Which types of cubic operator raise the lower bound

Example 1: MnH⁻ (sextet), in 6-31G**

MnH⁻. Its nuclei are fixed at these points, in Å:
Mn 0 0 −0.064
H 0 0 1.606
We keep 9 electrons in 30 localized ROHF/6-31G** orbitals of the sextet, and freeze 18 core electrons. Filled in Hartree–Fock: 1 = s(Mn), 2 = s(H). Half filled: 3 = dxy(Mn), 4 = dx²−y²(Mn), 5 = dyz(Mn), 6 = dxz(Mn), 7 = dz²(Mn). Outer (empty, and beyond the valence shells): 8–26 = s, px, py, pz, px′, py′, pz′, dxy, dyz, dz², dxz, dx²−y², f−3, f−2, f−1, f+0, f+1, f+2, f+3 on Mn; 27–30 = s, px, py, pz on H.

H is the Hamiltonian in these orbitals, defined by its integrals rounded to doubles, and E₀ is its lowest sextet energy, in this finite basis and not the continuum. Energies are in millihartree, measured from the Hartree–Fock energy, rounded to −1150.24068 hartree. Hartree–Fock means the solution that our iterations reach, which need not be the lowest. Bounds are proved, rounding errors included, and other numbers are only computed. The bounds are rounded outwards, and the windows between them come from the printed numbers, as do percentages. A solve can stop short of its optimum, usually by under 0.1 millihartree, so two solves of the same program can differ slightly.

A lower bound L comes from a semidefinite program that writes H − L as a sum of squares, plus terms that vanish at this electron number and spin. The P, Q and G conditions supply the squares O†O in which O is a sum of terms a_p a_q (P), of terms a†_p a†_q (Q), or of terms a†_p a_q and a constant (G). The T2′ condition supplies (C + u)†(C + u) + (C + v)(C + v)†, whose three-body parts cancel. Here C is a sum of cubic terms a†_p a_q a_r, and u and v are sums of single annihilators. We take the state with S_z = S, and use the terms of T2′ that change S_z by ½. The dual program minimizes the energy over one- and two-electron density matrices that give the vanishing terms a zero mean and no allowed square a negative one. No real state need have these relaxed density matrices. A square's mean is a quadratic form in its coefficients, so each condition says that this form's matrix has no negative eigenvalue. To write it, we normal-order the terms with respect to Hartree–Fock, and count distinct products of spin-orbital operators as orthonormal.

An upper bound comes from a trial state, for which we try two or more choices of orbitals and starting point, suggested by a rough solve with T2′, and keep the most promising. Apart from the bound, we compute the state's second-order perturbation correction, from a random sample of its terms if there are too many to sum.

A selected-CI trial state of about 1 million determinants in natural orbitals gives E₀ ≤ −114.8, and second-order perturbation theory would lower its energy by 0.07. P, Q and G give E₀ ≥ −135.1, so the window between the bounds is 20.3 wide.

The whole T2′ matrix has rows for 30³ = 27000 index triples pqr. It gives E₀ ≥ −115.8, a window of 1.0. We now build it up by type, with u and v ranging over all orbitals. We sort the orbitals into classes: f = 1, 2 (filled); h = 3–7 (half filled); o = 8–30 (outer). A pattern such as o†fo stands for the terms a†_p a_q a_r with p in o, one of q and r in f and the other in o, and ∗ is any orbital. Each round tries adding each of several patterns, and keeps the one that gains most per new triple. We stop after 11 rounds, or sooner if we have 94% of the whole matrix's gain or fewer than three candidates.

Before trying a change, we find the lowest and the fifth-lowest eigenvalue of the enlarged T2′ matrix at the present relaxed density matrices, in thousandths. A negative eigenvalue is a violation, and any above −0.05 is shown as 0.

We consider the patterns with at most one ∗. A round's candidates are those that hold under 45% of all triples and would add something, counting as one any that would add the same triples. If that makes 20 or more, we cut them down to those that would add at least 10% to our triples, or at least 2% of all triples. If there are more than twelve candidates, we make a quick estimate of the lowest eigenvalue with each, and try the seven with the lowest ratio of that to (new triples)^0.6, and four others at random.

Round 1. We try 11 of the 30 candidates.
pattern | new triples | lowest eigenvalue | fifth
f†f∗ | 232 | −3.1 | 0
f†hh | 50 | −2.3 | −0.2
f†h∗ | 550 | −2.9 | −0.4
f†oo | 1058 | −5.1 | 0
f†o∗ | 1702 | −11.8 | −1.2
h†h∗ | 1375 | −0.8 | −0.6
o†f∗ | 2668 | −4.7 | −1.1
o†ho | 5290 | −1.2 | −1.0
∗†ff | 120 | −0.9 | 0
∗†hh | 750 | −2.7 | −0.9
∗†ho | 6900 | −2.5 | −1.6
Gains (here and below, from the unrounded bounds), largest first: o†f∗ 0.99, ∗†ho 0.98, f†o∗ 0.53, o†ho 0.50, f†h∗ 0.15, ∗†hh 0.14, f†hh 0.08, h†h∗ 0.04, ∗†ff 0.04, f†f∗ 0.03, f†oo 0.00.
We add f†hh, which makes 50 triples and gives E₀ ≥ −135.0, a window of 20.2.

Round 2, with f†hh. We try 11 of the 29 candidates.
pattern | new triples | lowest eigenvalue | fifth
f†fh | 40 | −1.2 | 0
f†f∗ | 232 | −3.6 | −1.2
f†h∗ | 500 | −1.8 | 0
f†oo | 1058 | −5.2 | 0
f†o∗ | 1702 | −11.8 | −1.1
h†fh | 100 | 0 | 0
h†fo | 460 | 0 | 0
h†h∗ | 1375 | −0.6 | −0.4
h†o∗ | 4255 | −1.6 | −0.6
∗†ff | 120 | −1.3 | 0
∗†fh | 600 | −4.0 | −0.3
Gains, largest first: f†o∗ 0.59, ∗†fh 0.22, f†f∗ 0.13, f†h∗ 0.07, f†fh 0.03, h†h∗ 0.03, h†o∗ 0.03, f†oo 0.01, ∗†ff 0.01, h†fh 0.00, h†fo 0.00.
We add f†fh, which makes 90 triples and gives E₀ ≥ −135.0, a window of 20.2.

Round 3, with f†hh and f†fh. We try 11 of the 26 candidates.
pattern | new triples | lowest eigenvalue | fifth
f†fo | 184 | −2.5 | 0
f†f∗ | 192 | −3.5 | −1.0
f†oo | 1058 | −6.4 | 0
f†o∗ | 1702 | −12.2 | −2.5
h†ho | 1150 | −1.2 | 0
o†ff | 92 | −1.8 | 0
o†h∗ | 6325 | −4.4 | −2.6
∗†ff | 120 | −3.2 | −0.1
∗†fh | 560 | −2.3 | −0.6
∗†fo | 2760 | −5.0 | −2.7
∗†ho | 6900 | −4.3 | −2.7
Gains, largest first: o†h∗ 3.2, ∗†ho 1.7, f†o∗ 0.73, ∗†fo 0.68, ∗†ff 0.20, f†oo 0.20, f†f∗ 0.09, ∗†fh 0.09, f†fo 0.06, h†ho 0.04, o†ff 0.04.
We add ∗†ff, which makes 210 triples and gives E₀ ≥ −134.8, a window of 20.0.

Round 4, with f†hh, f†fh and ∗†ff. We try 11 of the 22 candidates.
pattern | new triples | lowest eigenvalue | fifth
f†fo | 184 | −4.1 | −1.5
f†ho | 460 | −1.6 | −0.3
f†oo | 1058 | −17.2 | −0.7
f†o∗ | 1702 | −22.2 | −5.6
h†fh | 100 | −4.1 | −0.2
h†fo | 460 | −1.0 | −0.1
h†f∗ | 560 | −4.5 | −0.5
h†hh | 125 | −1.7 | −0.1
h†h∗ | 1375 | −6.8 | −1.9
h†o∗ | 4255 | −5.9 | −3.2
∗†fh | 560 | −6.7 | −1.7
Gains, largest first: f†o∗ 1.8, h†o∗ 1.6, h†h∗ 1.4, ∗†fh 1.3, f†oo 0.76, h†f∗ 0.35, h†fh 0.27, f†fo 0.21, h†hh 0.16, f†ho 0.13, h†fo 0.04.
We add h†fh, which makes 310 triples and gives E₀ ≥ −134.5, a window of 19.7.

Round 5, with f†hh, f†fh, ∗†ff and h†fh. We try 11 of the 19 candidates.
pattern | new triples | lowest eigenvalue | fifth
f†fo | 184 | −3.7 | −1.5
f†ho | 460 | −1.7 | −0.6
f†oo | 1058 | −18.7 | −3.2
f†o∗ | 1702 | −23.7 | −6.6
h†hh | 125 | −1.7 | −0.2
o†fh | 460 | −3.7 | −1.2
o†fo | 2116 | −7.3 | −2.0
o†f∗ | 2576 | −7.9 | −3.0
o†hh | 575 | −3.1 | −1.5
∗†fo | 2760 | −8.5 | −4.8
∗†hh | 700 | −3.3 | −2.1
Gains, largest first: o†f∗ 2.7, f†o∗ 2.6, ∗†hh 2.4, o†hh 2.1, ∗†fo 1.8, o†fh 1.1, f†oo 1.0, o†fo 0.95, f†fo 0.29, f†ho 0.25, h†hh 0.14.
We add o†hh, which makes 885 triples and gives E₀ ≥ −132.4, a window of 17.6.

Round 6, with f†hh, f†fh, ∗†ff, h†fh and o†hh. We try 11 of the 17 candidates.
pattern | new triples | lowest eigenvalue | fifth
f†fo | 184 | −3.4 | −1.4
f†oo | 1058 | −18.6 | −3.1
f†o∗ | 1702 | −21.8 | −5.6
h†hh | 125 | −1.4 | −0.2
h†ho | 1150 | −3.0 | −0.9
h†h∗ | 1275 | −3.3 | −1.4
h†oo | 2645 | −1.4 | −1.1
o†fh | 460 | −4.5 | −2.4
o†fo | 2116 | −6.9 | −2.1
o†f∗ | 2576 | −7.7 | −3.8
∗†ho | 6900 | −5.3 | −3.2
Gains, largest first: o†f∗ 5.3, ∗†ho 4.9, o†fh 3.2, f†o∗ 3.2, o†fo 1.5, h†h∗ 1.2, f†oo 1.0, f†fo 0.98, h†ho 0.97, h†hh 0.26, h†oo 0.22.
We add o†fh, which makes 1345 triples and gives E₀ ≥ −129.1, a window of 14.3.

Round 7, with f†hh, f†fh, ∗†ff, h†fh, o†hh and o†fh. We try 11 of the 14 candidates.
pattern | new triples | lowest eigenvalue | fifth
f†fo | 184 | −3.5 | −1.3
f†oo | 1058 | −17.4 | −3.2
f†o∗ | 1702 | −20.3 | −5.4
h†hh | 125 | −1.2 | −0.3
h†ho | 1150 | −2.8 | −0.8
h†h∗ | 1275 | −3.2 | −1.4
h†o∗ | 4255 | −3.7 | −3.0
o†fo | 2116 | −6.1 | −2.2
o†ho | 5290 | −3.6 | −2.2
∗†fo | 2760 | −7.1 | −5.1
∗†ho | 6900 | −5.0 | −2.8
Gains, largest first: ∗†ho 5.3, ∗†fo 3.8, o†ho 3.6, f†o∗ 2.8, o†fo 2.1, h†o∗ 1.9, h†h∗ 1.5, f†fo 1.1, h†ho 1.0, f†oo 0.98, h†hh 0.50.
We add f†fo, which makes 1529 triples and gives E₀ ≥ −128.0, a window of 13.2.

Round 8, with f†hh, f†fh, ∗†ff, h†fh, o†hh, o†fh and f†fo. We try 11 of the 13 candidates.
pattern | new triples | lowest eigenvalue | fifth
f†ho | 460 | −1.7 | −0.9
f†oo | 1058 | −15.6 | −2.0
f†o∗ | 1518 | −17.0 | −2.6
h†hh | 125 | −1.3 | −0.3
h†ho | 1150 | −2.1 | −0.5
h†h∗ | 1275 | −2.4 | −1.2
h†o∗ | 4255 | −3.0 | −2.6
o†fo | 2116 | −5.2 | −2.2
o†ho | 5290 | −3.5 | −2.5
∗†fo | 2576 | −5.5 | −2.6
∗†ho | 6900 | −4.2 | −3.3
Gains, largest first: ∗†ho 5.1, o†ho 3.7, ∗†fo 2.7, o†fo 2.3, f†o∗ 1.7, h†o∗ 1.7, h†h∗ 1.4, f†oo 1.1, h†ho 0.90, h†hh 0.54, f†ho 0.45.
We add h†hh, which makes 1654 triples and gives E₀ ≥ −127.5, a window of 12.7.

Round 9, with f†hh, f†fh, ∗†ff, h†fh, o†hh, o†fh, f†fo and h†hh.
pattern | new triples | lowest eigenvalue | fifth
f†ho | 460 | −1.5 | −0.8
f†oo | 1058 | −15.5 | −1.9
f†o∗ | 1518 | −16.7 | −2.7
h†fo | 460 | −0.8 | −0.5
h†ho | 1150 | −1.8 | −0.5
h†oo | 2645 | −2.7 | −2.2
h†o∗ | 4255 | −3.3 | −2.8
o†fo | 2116 | −5.2 | −2.3
o†ho | 5290 | −3.8 | −2.3
∗†fo | 2576 | −5.5 | −2.7
∗†ho | 6900 | −4.3 | −3.5
Gains, largest first: ∗†ho 4.9, o†ho 3.7, ∗†fo 3.0, o†fo 2.6, h†o∗ 2.3, f†o∗ 1.8, f†oo 1.1, h†oo 0.90, h†ho 0.85, f†ho 0.43, h†fo 0.30.
We add o†fo, which makes 3770 triples and gives E₀ ≥ −124.9, a window of 10.1.

Round 10, with f†hh, f†fh, ∗†ff, h†fh, o†hh, o†fh, f†fo, h†hh and o†fo.
pattern | new triples | lowest eigenvalue | fifth
f†ho | 460 | −1.0 | −0.5
f†oo | 1058 | −14.7 | −2.1
f†o∗ | 1518 | −15.6 | −2.6
h†fo | 460 | −0.6 | −0.3
h†ho | 1150 | −1.4 | −0.7
h†oo | 2645 | −2.6 | −2.2
h†o∗ | 4255 | −3.2 | −2.8
o†ho | 5290 | −3.3 | −2.6
∗†ho | 6900 | −3.8 | −2.9
Gains, largest first: ∗†ho 5.7, o†ho 4.5, h†o∗ 3.3, f†o∗ 2.3, f†oo 1.7, h†oo 1.7, h†ho 1.1, f†ho 0.53, h†fo 0.42.
We add f†oo, which makes 4828 triples and gives E₀ ≥ −123.2, a window of 8.4.

Round 11, with f†hh, f†fh, ∗†ff, h†fh, o†hh, o†fh, f†fo, h†hh, o†fo and f†oo.
pattern | new triples | lowest eigenvalue | fifth
f†ho | 460 | −1.4 | −0.5
h†fo | 460 | −0.7 | −0.3
h†ho | 1150 | −1.2 | −0.8
h†oo | 2645 | −2.9 | −2.4
h†o∗ | 4255 | −3.5 | −2.8
o†ho | 5290 | −3.0 | −2.4
∗†ho | 6900 | −3.8 | −2.6
Gains, largest first: ∗†ho 5.4, o†ho 4.3, h†o∗ 3.4, h†oo 1.9, h†ho 1.1, f†ho 0.57, h†fo 0.46.
We add f†ho, which makes 5288 triples and gives E₀ ≥ −122.7, a window of 7.9.

So 20% of the triples gain 12.4 of the possible 19.3, or 64%.

Example 2: the Ti⁻ ion (doublet), in def2-SVP

The definitions and methods carry over from above, with every symbol now referring to this example.

The Ti⁻ ion. We keep 5 electrons in 22 localized ROHF/def2-SVP orbitals of the doublet, and freeze 18 core electrons. Filled in Hartree–Fock: 1 = s(Ti), 2 = dxy(Ti). Half filled: 3 = dyz(Ti). Empty: 4 = dz²(Ti), 5 = dxz(Ti), 6 = dx²−y²(Ti). Outer (empty, and beyond the valence shells): 7–22 = s, px, py, pz, dxy, dyz, dz², dxz, dx²−y², f−3, f−2, f−1, f+0, f+1, f+2, f+3 on Ti.

H is the Hamiltonian in these orbitals, defined by its integrals rounded to doubles, and E₀ is its lowest doublet energy, in this finite basis and not the continuum. Energies are in millihartree, measured from the Hartree–Fock energy, rounded to −848.14557 hartree.

A selected-CI trial state of about 20,000 determinants in localized orbitals gives E₀ ≤ −87.1, and second-order perturbation theory would lower its energy by 0.02. P, Q and G give E₀ ≥ −147.2, so the window between the bounds is 60.1 wide.

The whole T2′ matrix has rows for 22³ = 10648 index triples pqr. It gives E₀ ≥ −112.3, a window of 25.2. We now build it up by type, with u and v ranging over all orbitals. We sort the orbitals into classes: f = 1, 2 (filled); h = 3 (half filled); e = 4–6 (empty valence); o = 7–22 (outer).

We consider the patterns with at most one ∗.

Round 1. We try 11 of the 64 candidates.
pattern | new triples | lowest eigenvalue | fifth
f†hh | 2 | 0 | 0
h†eo | 96 | 0 | 0
e†eo | 288 | 0 | 0
o†ff | 64 | 0 | 0
o†fe | 192 | −26.2 | 0
o†he | 96 | −22.9 | 0
o†ee | 144 | −16.8 | 0
o†e∗ | 1968 | −61.9 | −17.3
∗†fe | 264 | −26.2 | −0.2
∗†he | 132 | −22.9 | 0
∗†ee | 198 | −16.8 | 0
Gains (here and below, from the unrounded bounds), largest first: o†e∗ 5.1, o†he 0.03, ∗†he 0.03, o†fe 0.02, o†ee 0.02, ∗†fe 0.02, ∗†ee 0.02, h†eo 0.01, e†eo 0.01, o†ff 0.01, f†hh 0.00.
We add o†e∗, which makes 1968 triples and gives E₀ ≥ −142.1, a window of 55.0.

Round 2, with o†e∗. We try 11 of the 18 candidates.
pattern | new triples | lowest eigenvalue | fifth
f†e∗ | 246 | −4.8 | −1.4
f†oo | 512 | −0.1 | 0
f†o∗ | 896 | −18.8 | −6.7
h†o∗ | 448 | −14.2 | −0.3
e†e∗ | 369 | −10.6 | −6.1
e†o∗ | 1344 | −4.6 | −0.8
o†fo | 1024 | −8.7 | −3.0
o†f∗ | 1152 | −39.4 | −8.0
o†h∗ | 592 | −39.5 | −4.9
∗†fo | 1408 | −25.1 | −7.3
∗†ho | 704 | −4.6 | −1.0
Gains, largest first: o†f∗ 6.6, ∗†fo 3.6, o†h∗ 3.2, o†fo 2.6, e†e∗ 0.86, f†e∗ 0.73, f†o∗ 0.72, ∗†ho 0.70, e†o∗ 0.65, h†o∗ 0.25, f†oo 0.06.
We add o†f∗, which makes 3120 triples and gives E₀ ≥ −135.5, a window of 48.4.

Round 3, with o†e∗ and o†f∗. We try 11 of the 16 candidates.
pattern | new triples | lowest eigenvalue | fifth
f†e∗ | 246 | −6.0 | −0.8
f†oo | 512 | −11.4 | −0.7
f†o∗ | 896 | −14.1 | −6.1
h†o∗ | 448 | −11.2 | −0.4
e†f∗ | 252 | −12.1 | −2.0
e†eo | 288 | −6.3 | −0.3
e†e∗ | 369 | −16.4 | −7.1
e†o∗ | 1344 | −11.8 | −1.6
o†ho | 512 | −5.8 | −1.3
o†h∗ | 528 | −6.0 | −1.4
∗†fo | 384 | −12.5 | −4.9
Gains, largest first: f†o∗ 2.5, f†oo 1.8, e†o∗ 1.7, e†e∗ 1.6, o†h∗ 1.6, o†ho 1.4, e†f∗ 1.3, ∗†fo 1.3, f†e∗ 0.99, h†o∗ 0.52, e†eo 0.43.
We add e†f∗, which makes 3372 triples and gives E₀ ≥ −134.2, a window of 47.1.

Round 4, with o†e∗, o†f∗ and e†f∗. We try 11 of the 14 candidates.
pattern | new triples | lowest eigenvalue | fifth
f†e∗ | 246 | −7.4 | −3.4
f†oo | 512 | −15.7 | −1.8
f†o∗ | 896 | −18.5 | −6.8
h†o∗ | 448 | −9.8 | −1.0
e†eo | 288 | −8.9 | −0.4
e†e∗ | 333 | −20.9 | −10.7
e†o∗ | 1152 | −10.6 | −1.2
o†ho | 512 | −6.8 | −1.3
o†oo | 4096 | −10.0 | −5.5
∗†ho | 704 | −7.6 | −1.9
∗†eo | 576 | −10.9 | −1.0
Gains, largest first: f†o∗ 2.7, o†oo 2.4, ∗†ho 1.9, f†oo 1.8, o†ho 1.5, e†e∗ 1.3, f†e∗ 1.1, e†o∗ 1.1, ∗†eo 1.1, h†o∗ 0.69, e†eo 0.46.
We add f†e∗, which makes 3618 triples and gives E₀ ≥ −133.1, a window of 46.0.

Round 5, with o†e∗, o†f∗, e†f∗ and f†e∗. We try 11 of the 13 candidates.
pattern | new triples | lowest eigenvalue | fifth
f†oo | 512 | −17.3 | −1.4
f†o∗ | 704 | −19.8 | −4.1
h†oo | 256 | −1.9 | −0.3
h†o∗ | 448 | −10.7 | −2.3
e†eo | 288 | −7.8 | −0.9
e†e∗ | 333 | −41.2 | −23.4
e†oo | 768 | −2.0 | −0.5
o†h∗ | 528 | −11.2 | −2.8
o†oo | 4096 | −8.6 | −5.4
∗†ho | 704 | −10.7 | −4.2
∗†eo | 384 | −8.9 | −2.7
Gains, largest first: o†oo 2.6, f†o∗ 2.5, e†e∗ 2.4, ∗†ho 2.0, f†oo 1.9, o†h∗ 1.8, ∗†eo 0.84, h†o∗ 0.83, e†eo 0.48, e†oo 0.43, h†oo 0.27.
We add e†e∗, which makes 3951 triples and gives E₀ ≥ −130.8, a window of 43.7.

Round 6, with o†e∗, o†f∗, e†f∗, f†e∗ and e†e∗.
pattern | new triples | lowest eigenvalue | fifth
f†oo | 512 | −18.1 | −1.5
f†o∗ | 704 | −21.4 | −5.0
h†oo | 256 | −3.5 | −0.4
h†o∗ | 448 | −13.1 | −3.4
e†oo | 768 | −3.7 | −0.7
e†o∗ | 864 | −4.0 | −1.2
o†ho | 512 | −8.1 | −6.4
o†h∗ | 528 | −10.1 | −6.4
o†oo | 4096 | −13.7 | −7.2
∗†ho | 704 | −11.8 | −8.3
Gains, largest first: f†o∗ 3.0, o†oo 3.0, ∗†ho 2.9, o†h∗ 2.8, f†oo 2.2, o†ho 2.1, h†o∗ 1.3, e†o∗ 0.63, e†oo 0.42, h†oo 0.31.
We add o†h∗, which makes 4479 triples and gives E₀ ≥ −128.0, a window of 40.9.

Round 7, with o†e∗, o†f∗, e†f∗, f†e∗, e†e∗ and o†h∗.
pattern | new triples | lowest eigenvalue | fifth
f†oo | 512 | −17.2 | −0.5
f†o∗ | 704 | −20.1 | −4.1
h†oo | 256 | −0.3 | −0.1
h†o∗ | 448 | −9.7 | −1.7
e†oo | 768 | −0.8 | −0.2
e†o∗ | 864 | −2.9 | −0.8
o†oo | 4096 | −8.7 | −4.6
Gains, largest first: f†o∗ 3.2, o†oo 2.5, f†oo 2.3, h†o∗ 1.4, e†o∗ 0.68, e†oo 0.41, h†oo 0.24.
We add f†o∗, which makes 5183 triples and gives E₀ ≥ −124.8, a window of 37.7.

Round 8, with o†e∗, o†f∗, e†f∗, f†e∗, e†e∗, o†h∗ and f†o∗.
pattern | new triples | lowest eigenvalue | fifth
h†oo | 256 | −2.1 | −0.1
h†o∗ | 448 | −8.1 | −3.2
e†oo | 768 | −5.3 | −0.3
e†o∗ | 864 | −6.1 | −1.2
o†oo | 4096 | −6.7 | −4.4
Gains, largest first: o†oo 2.6, h†o∗ 1.9, e†o∗ 1.3, e†oo 0.96, h†oo 0.53.
We add h†o∗, which makes 5631 triples and gives E₀ ≥ −122.9, a window of 35.8.

Round 9, with o†e∗, o†f∗, e†f∗, f†e∗, e†e∗, o†h∗, f†o∗ and h†o∗.
pattern | new triples | lowest eigenvalue | fifth
e†oo | 768 | −7.0 | −0.4
e†o∗ | 864 | −7.8 | −0.8
o†oo | 4096 | −9.1 | −4.8
Gains, largest first: o†oo 3.0, e†o∗ 1.5, e†oo 1.2.
We add e†o∗, which makes 6495 triples and gives E₀ ≥ −121.3, a window of 34.2.

Round 10, with o†e∗, o†f∗, e†f∗, f†e∗, e†e∗, o†h∗, f†o∗, h†o∗ and e†o∗. We try 11 of the 19 candidates.
pattern | new triples | lowest eigenvalue | fifth
f†hh | 2 | −12.6 | −0.1
h†ff | 4 | −16.3 | −0.1
h†fe | 12 | −23.9 | −1.3
h†f∗ | 20 | −24.1 | −5.7
h†hh | 1 | −1.5 | −0.1
h†ee | 9 | −23.4 | −0.4
h†e∗ | 27 | −24.1 | −8.8
e†hh | 3 | −15.2 | −0.4
∗†ff | 12 | −16.3 | −1.6
∗†fh | 12 | −5.5 | −1.0
∗†hh | 6 | −15.2 | −1.5
Gains, largest first: h†f∗ 2.1, h†e∗ 2.1, ∗†ff 1.7, h†fe 1.4, ∗†hh 1.2, ∗†fh 1.0, e†hh 0.90, h†ee 0.84, h†ff 0.31, f†hh 0.30, h†hh 0.08.
We add e†hh, which makes 6498 triples and gives E₀ ≥ −120.4, a window of 33.3.

Round 11, with o†e∗, o†f∗, e†f∗, f†e∗, e†e∗, o†h∗, f†o∗, h†o∗, e†o∗ and e†hh. We try 11 of the 18 candidates.
pattern | new triples | lowest eigenvalue | fifth
f†fh | 8 | −1.9 | −0.3
f†hh | 2 | −12.3 | 0
h†ff | 4 | −16.7 | 0
h†fh | 4 | −5.4 | −0.5
h†fe | 12 | −23.6 | −2.5
h†f∗ | 20 | −23.7 | −8.0
h†hh | 1 | −1.3 | 0
h†h∗ | 11 | −5.4 | −1.3
h†ee | 9 | −15.6 | −0.1
∗†ff | 12 | −16.7 | −1.6
∗†hh | 3 | −12.3 | 0
Gains, largest first: h†f∗ 2.1, ∗†ff 1.7, h†fe 1.5, h†h∗ 0.78, h†fh 0.50, f†fh 0.44, h†ee 0.44, ∗†hh 0.34, h†ff 0.32, f†hh 0.28, h†hh 0.07.
We add ∗†ff, which makes 6510 triples and gives E₀ ≥ −118.7, a window of 31.6.

So 61% of the triples gain 28.5 of the possible 34.9, or 82%.

Example 3: VF⁻ (quartet), in 6-31G

The definitions and methods carry over from above, with every symbol now referring to this example.

VF⁻. Its nuclei are fixed at these points, in Å:
V 0 0 −0.518
F 0 0 1.322
We keep 13 electrons in 26 localized ROHF/6-31G orbitals of the quartet, and freeze 20 core electrons. Filled in Hartree–Fock: 1 = s(V), 2 = s(F), 3 = pz(F), 4 = py(F), 5 = px(F). Half filled: 6 = dyz(V), 7 = dxy(V), 8 = d(V). Empty: 9 = dxz(V), 10 = d′(V). Outer (empty, and beyond the valence shells): 11–22 = s, px, py, pz, px′, py′, pz′, dxy, dyz, dz², dxz, dx²−y² on V; 23–26 = s, px, py, pz on F.

H is the Hamiltonian in these orbitals, defined by its integrals rounded to doubles, and E₀ is its lowest quartet energy, in this finite basis and not the continuum. Energies are in millihartree, measured from the Hartree–Fock energy, rounded to −1042.27251 hartree.

A selected-CI trial state of about 2 million determinants in localized orbitals gives E₀ ≤ −186.2, and second-order perturbation theory would lower its energy by 0.89. P, Q and G give E₀ ≥ −240.2, so the window between the bounds is 54.0 wide.

The whole T2′ matrix has rows for 26³ = 17576 index triples pqr. It gives E₀ ≥ −192.3, a window of 6.1. We now build it up by type, with u and v ranging over all orbitals. We sort the orbitals into classes: f = 1–5 (filled); h = 6–8 (half filled); e = 9, 10 (empty valence); o = 11–26 (outer).

We consider the patterns with at most one ∗.

Round 1. We try 11 of the 65 candidates.
pattern | new triples | lowest eigenvalue | fifth
f†fo | 800 | −1.3 | −0.6
f†o∗ | 2880 | −14.3 | −5.4
h†he | 36 | −4.7 | 0
h†h∗ | 441 | −14.0 | 0
h†eo | 192 | 0 | 0
h†e∗ | 300 | −6.1 | 0
o†f∗ | 3760 | −4.9 | −3.0
o†ho | 1536 | −0.9 | −0.3
o†h∗ | 2352 | −12.2 | −1.3
∗†ff | 650 | −3.8 | −2.0
∗†he | 312 | −11.2 | −0.5
Gains (here and below, from the unrounded bounds), largest first: o†f∗ 6.4, ∗†ff 5.2, f†o∗ 3.3, o†h∗ 0.98, h†h∗ 0.20, ∗†he 0.17, f†fo 0.11, o†ho 0.07, h†e∗ 0.03, h†eo 0.01, h†he 0.00.
We add ∗†ff, which makes 650 triples and gives E₀ ≥ −234.9, a window of 48.7.

Round 2, with ∗†ff. We try 11 of the 47 candidates.
pattern | new triples | lowest eigenvalue | fifth
f†fe | 100 | −0.9 | −0.5
f†o∗ | 2880 | −22.2 | −5.6
h†fh | 90 | −1.2 | −0.5
h†h∗ | 441 | −21.3 | −1.7
h†e∗ | 300 | −9.6 | −0.9
e†h∗ | 294 | −5.2 | −0.7
e†oo | 512 | −0.3 | −0.1
o†f∗ | 3360 | −7.2 | −4.7
o†h∗ | 2352 | −11.7 | −4.3
∗†fh | 780 | −5.8 | −3.0
∗†he | 312 | −23.3 | −1.8
Gains, largest first: o†f∗ 7.1, f†o∗ 6.4, o†h∗ 3.6, ∗†fh 1.5, h†h∗ 0.98, ∗†he 0.93, h†e∗ 0.38, e†h∗ 0.32, f†fe 0.26, e†oo 0.17, h†fh 0.12.
We add ∗†he, which makes 962 triples and gives E₀ ≥ −234.0, a window of 47.8.

Round 3, with ∗†ff and ∗†he. We try 11 of the 44 candidates.
pattern | new triples | lowest eigenvalue | fifth
f†fe | 100 | −6.9 | −0.7
f†eo | 320 | −1.1 | −0.2
h†h∗ | 405 | −20.9 | −5.3
h†e∗ | 264 | −12.8 | −1.4
e†ho | 192 | −3.0 | −0.5
e†h∗ | 270 | −19.7 | −2.3
e†e∗ | 176 | −7.0 | −2.9
e†oo | 512 | −0.5 | −0.2
o†h∗ | 2160 | −15.1 | −5.6
∗†hh | 234 | −31.4 | −10.2
∗†ee | 104 | −10.5 | −2.4
Gains, largest first: o†h∗ 3.7, ∗†hh 2.6, h†h∗ 1.4, e†e∗ 1.2, ∗†ee 0.91, e†h∗ 0.85, h†e∗ 0.51, f†fe 0.46, e†ho 0.22, e†oo 0.22, f†eo 0.15.
We add ∗†hh, which makes 1196 triples and gives E₀ ≥ −231.4, a window of 45.2.

Round 4, with ∗†ff, ∗†he and ∗†hh. We try 11 of the 40 candidates.
pattern | new triples | lowest eigenvalue | fifth
f†e∗ | 440 | −10.0 | −1.5
f†o∗ | 2880 | −25.2 | −6.4
h†ho | 288 | −2.7 | −1.4
h†eo | 192 | −1.9 | −0.6
h†e∗ | 264 | −20.5 | −1.6
h†oo | 768 | −0.8 | −0.5
e†h∗ | 252 | −6.9 | −2.3
e†e∗ | 176 | −7.9 | −3.1
o†fo | 2560 | −4.7 | −3.0
o†eo | 1024 | −13.5 | −3.6
∗†fe | 520 | −10.8 | −4.9
Gains, largest first: f†o∗ 8.1, o†fo 4.8, ∗†fe 2.9, e†e∗ 1.6, o†eo 1.6, e†h∗ 1.2, h†e∗ 0.95, f†e∗ 0.85, h†ho 0.68, h†oo 0.34, h†eo 0.28.
We add e†e∗, which makes 1372 triples and gives E₀ ≥ −229.8, a window of 43.6.

Round 5, with ∗†ff, ∗†he, ∗†hh and e†e∗. We try 11 of the 38 candidates.
pattern | new triples | lowest eigenvalue | fifth
f†e∗ | 440 | −10.7 | −1.6
f†o∗ | 2880 | −28.4 | −7.5
h†e∗ | 264 | −17.1 | −1.9
e†ho | 192 | −3.1 | −1.1
o†ho | 1536 | −16.9 | −4.5
o†h∗ | 2016 | −20.7 | −5.9
o†oo | 4096 | −4.4 | −2.3
∗†fh | 780 | −11.1 | −6.5
∗†fe | 480 | −10.1 | −4.1
∗†fo | 4160 | −8.4 | −6.3
∗†ho | 2496 | −20.7 | −8.8
Gains, largest first: ∗†fo 10.8, f†o∗ 8.5, ∗†fh 4.6, ∗†ho 4.2, o†h∗ 3.7, o†oo 3.7, ∗†fe 2.6, o†ho 2.0, h†e∗ 1.0, f†e∗ 0.99, e†ho 0.53.
We add ∗†fh, which makes 2152 triples and gives E₀ ≥ −225.2, a window of 39.0.

Round 6, with ∗†ff, ∗†he, ∗†hh, e†e∗ and ∗†fh. We try 11 of the 28 candidates.
pattern | new triples | lowest eigenvalue | fifth
f†e∗ | 440 | −8.4 | −2.8
f†oo | 1280 | −16.1 | −3.1
f†o∗ | 2880 | −32.4 | −9.1
h†e∗ | 264 | −21.3 | −2.5
e†o∗ | 1024 | −5.4 | −3.6
o†fe | 320 | −5.6 | −3.2
o†fo | 2560 | −6.3 | −5.1
o†ho | 1536 | −20.0 | −5.7
o†e∗ | 1408 | −13.0 | −6.7
∗†fe | 480 | −8.7 | −5.3
∗†ho | 2496 | −23.0 | −10.3
Gains, largest first: f†o∗ 9.5, o†fo 6.9, o†e∗ 6.1, ∗†ho 5.5, ∗†fe 4.5, o†ho 3.0, o†fe 2.7, f†oo 2.0, e†o∗ 1.9, h†e∗ 1.6, f†e∗ 1.3.
We add ∗†fe, which makes 2632 triples and gives E₀ ≥ −220.7, a window of 34.5.

Round 7, with ∗†ff, ∗†he, ∗†hh, e†e∗, ∗†fh and ∗†fe. We try 11 of the 22 candidates.
pattern | new triples | lowest eigenvalue | fifth
f†e∗ | 340 | −2.5 | −0.9
f†oo | 1280 | −17.3 | −4.2
f†o∗ | 2880 | −33.8 | −9.0
h†ho | 288 | −5.4 | −2.1
h†o∗ | 1728 | −10.8 | −5.2
o†ho | 1536 | −21.0 | −5.6
o†eo | 1024 | −9.8 | −4.7
o†e∗ | 1088 | −10.1 | −5.3
∗†fo | 4160 | −8.3 | −7.4
∗†ho | 2496 | −23.7 | −10.5
∗†eo | 1536 | −10.8 | −6.1
Gains, largest first: ∗†fo 13.3, f†o∗ 10.0, ∗†ho 5.5, o†e∗ 4.5, ∗†eo 4.0, o†ho 3.1, o†eo 3.1, h†o∗ 2.8, f†oo 2.4, h†ho 1.2, f†e∗ 0.43.
We add h†ho, which makes 2920 triples and gives E₀ ≥ −219.5, a window of 33.3.

Round 8, with ∗†ff, ∗†he, ∗†hh, e†e∗, ∗†fh, ∗†fe and h†ho. We try 11 of the 21 candidates.
pattern | new triples | lowest eigenvalue | fifth
f†fo | 800 | −3.6 | −2.4
f†oo | 1280 | −18.5 | −4.2
f†o∗ | 2880 | −34.0 | −8.7
h†fo | 480 | −3.1 | −1.3
o†fo | 2560 | −6.2 | −5.2
o†ho | 1536 | −17.6 | −4.1
o†eo | 1024 | −9.1 | −4.0
o†e∗ | 1088 | −9.3 | −4.6
o†oo | 4096 | −3.3 | −2.5
∗†ho | 2208 | −19.2 | −7.8
∗†eo | 1536 | −10.5 | −4.7
Gains, largest first: f†o∗ 10.0, o†fo 8.0, o†e∗ 4.5, ∗†ho 4.4, o†oo 4.3, ∗†eo 4.1, f†fo 3.8, o†eo 3.1, o†ho 3.0, f†oo 2.4, h†fo 0.84.
We add f†fo, which makes 3720 triples and gives E₀ ≥ −215.7, a window of 29.5.

Round 9, with ∗†ff, ∗†he, ∗†hh, e†e∗, ∗†fh, ∗†fe, h†ho and f†fo. We try 11 of the 17 candidates.
pattern | new triples | lowest eigenvalue | fifth
f†oo | 1280 | −16.5 | −4.3
f†o∗ | 2080 | −27.3 | −6.9
h†fo | 480 | −2.0 | −1.0
h†o∗ | 1440 | −4.3 | −2.6
e†oo | 512 | −0.8 | −0.4
o†ho | 1536 | −16.8 | −3.9
o†eo | 1024 | −9.1 | −3.8
o†e∗ | 1088 | −9.3 | −4.5
o†oo | 4096 | −3.4 | −3.1
∗†ho | 2208 | −18.3 | −7.5
∗†eo | 1536 | −10.4 | −4.5
Gains, largest first: f†o∗ 6.2, o†e∗ 4.4, ∗†ho 4.4, ∗†eo 4.1, o†oo 3.7, o†ho 3.0, o†eo 3.0, f†oo 2.8, h†o∗ 1.7, h†fo 0.84, e†oo 0.38.
We add o†e∗, which makes 4808 triples and gives E₀ ≥ −211.3, a window of 25.1.

Round 10, with ∗†ff, ∗†he, ∗†hh, e†e∗, ∗†fh, ∗†fe, h†ho, f†fo and o†e∗. We try 11 of the 15 candidates.
pattern | new triples | lowest eigenvalue | fifth
f†ho | 480 | −2.5 | −0.7
f†oo | 1280 | −15.0 | −4.0
f†o∗ | 2080 | −24.3 | −6.2
h†o∗ | 1440 | −2.9 | −1.5
e†oo | 512 | −0.4 | −0.2
e†o∗ | 1024 | −4.1 | −1.4
o†fo | 2560 | −4.2 | −3.5
o†ho | 1536 | −12.4 | −3.9
∗†fo | 3360 | −4.7 | −4.3
∗†ho | 2208 | −13.4 | −6.4
∗†oo | 6656 | −18.1 | −5.9
Gains, largest first: ∗†fo 8.7, o†fo 7.1, ∗†oo 7.0, f†o∗ 6.0, ∗†ho 4.0, o†ho 2.8, f†oo 2.7, h†o∗ 1.6, e†o∗ 1.5, f†ho 0.43, e†oo 0.16.
We add f†o∗, which makes 6888 triples and gives E₀ ≥ −205.4, a window of 19.2.

Round 11, with ∗†ff, ∗†he, ∗†hh, e†e∗, ∗†fh, ∗†fe, h†ho, f†fo, o†e∗ and f†o∗. We try 11 of the 18 candidates.
pattern | new triples | lowest eigenvalue | fifth
f†ee | 20 | −1.0 | −0.3
h†fo | 480 | −1.4 | −0.6
h†ee | 12 | −11.5 | −0.2
h†eo | 192 | −2.2 | −0.6
h†e∗ | 204 | −13.0 | −0.9
e†ho | 192 | −2.3 | −0.8
e†oo | 512 | −0.4 | −0.2
o†ho | 1536 | −10.2 | −4.1
∗†ho | 1728 | −10.9 | −4.6
∗†ee | 32 | −11.5 | −0.6
∗†oo | 5376 | −4.2 | −2.0
Gains, largest first: ∗†oo 4.1, ∗†ho 3.4, o†ho 2.8, h†e∗ 1.1, h†fo 0.81, ∗†ee 0.72, h†eo 0.70, e†ho 0.64, h†ee 0.40, f†ee 0.33, e†oo 0.24.
We add h†ee, which makes 6900 triples and gives E₀ ≥ −205.0, a window of 18.8.

So 39% of the triples gain 35.2 of the possible 47.9, or 73%.